Casimir inequalities for the spin-(3/2, ½) Heisenberg comb

Each cell n ∈ ℤ has spins aₙ and bₙ of lengths 3/2 and ½ (ħ = 1), and

H = Σₙ [aₙ·aₙ₊₁ + 2 aₙ·bₙ].

Bound the ground-state energy per cell, e, in exact rationals by adding angular momenta.

Bounds and percentage ranges are rounded outwards (lower ends down, upper ends up). The gap and percentages come from the printed bounds.

Averaged over n, let x = ⟨aₙ·aₙ₊₁⟩ and y = ⟨aₙ·bₙ⟩, so that e = x + 2y. A block here is two groups of spins, with one coupling inside each and one between them. The pairs in a group of total length A add up to [A(A + 1) − Σs(s + 1)]/2, and groups of lengths A ≥ B have a scalar product in [−B(A + 1), AB]. A block's lowest level is a linear inequality on the means, and a linear program combines these.

Single bonds give x ≥ −15/4 and y ≥ −5/4, so e ≥ −15/4 − 5/2 = −25/4 = −6.25.

Blocks of three spins:
- a₂·(a₁ + a₃) ≥ −3/2×(3 + 1), so x ≥ −3 (the last optimum had −15/4).
Then e = x + 2y ≥ −3 − 5/2 = −11/2 = −5.5. An optimal point is x = −3, y = −5/4.

Blocks of four spins:
- a₂·(a₁ + b₂ + a₃) ≥ −3/2×(7/2 + 1), so 2x + y ≥ −27/4 (was −29/4).
Then e = (1/2)(2x + y) + (3/2)y ≥ −27/8 − 15/8 = −21/4 = −5.25. An optimal point is x = −11/4, y = −5/4. Such blocks of five or six gain nothing in x and y alone.

All two-group blocks of up to six among seven consecutive spins (ordered a₁, b₁, a₂, …), with 10 unknowns, stay at −21/4.

From above, take products of blocks in which two groups at full length are coupled to their least total spin. The projection theorem gives the moments, and a bond between blocks has their product. Periods of 1, 2, 3 and 4 cells were searched.
- Single spins, repeated every two cells: point a₁, b₂ up and b₁, a₂ down. Then x = −9/4 and y = −3/4, so e ≤ −15/4 = −3.75.
- Pairs, repeated every two cells: couple a₁ with b₁ to total spin 1, pointing up, so that ⟨a₁·b₁⟩ = −5/4, ⟨aᶻ₁⟩ = 5/4 and ⟨bᶻ₁⟩ = −1/4; likewise a₂ with b₂, pointing down. Then x = −25/16 and y = −5/4, so e ≤ −65/16 = −4.0625.
- Up to five spins: nothing lower was found.

Numerically, locally translation-invariant density matrices on 8 spins certify e ≥ −5.007 (1 s for the best cluster tried), and a matrix-product state of bond dimension 32 certifies e ≤ −4.855 (0.9 s). The gap between the rational bounds −21/4 and −65/16 is 1.188, about 24% of |e| ≈ 4.855. By the numerical bounds, the rational lower bound's own error is 20 to 34% of that gap.

The matrix-product state has x = −2.480 and y = −1.188 (uncertified). Its excess over −21/4, which includes its own error, is the sum of each inequality's slack times its multiplier:

inequality | slack | multiplier | product
2x + y ≥ −27/4 | 0.602 | 1/2 | 0.301
y ≥ −5/4 | 0.062 | 3/2 | 0.093

These products, from the rounded means, add up to 0.394.

With coupling J on the y bonds, e = x + Jy. The inequalities above give:

J | optimal x, y | e ≥
0 to 1/2 | −3, −3/4 | −3 − (3/4)J
1/2 to 4 | −11/4, −5/4 | −11/4 − (5/4)J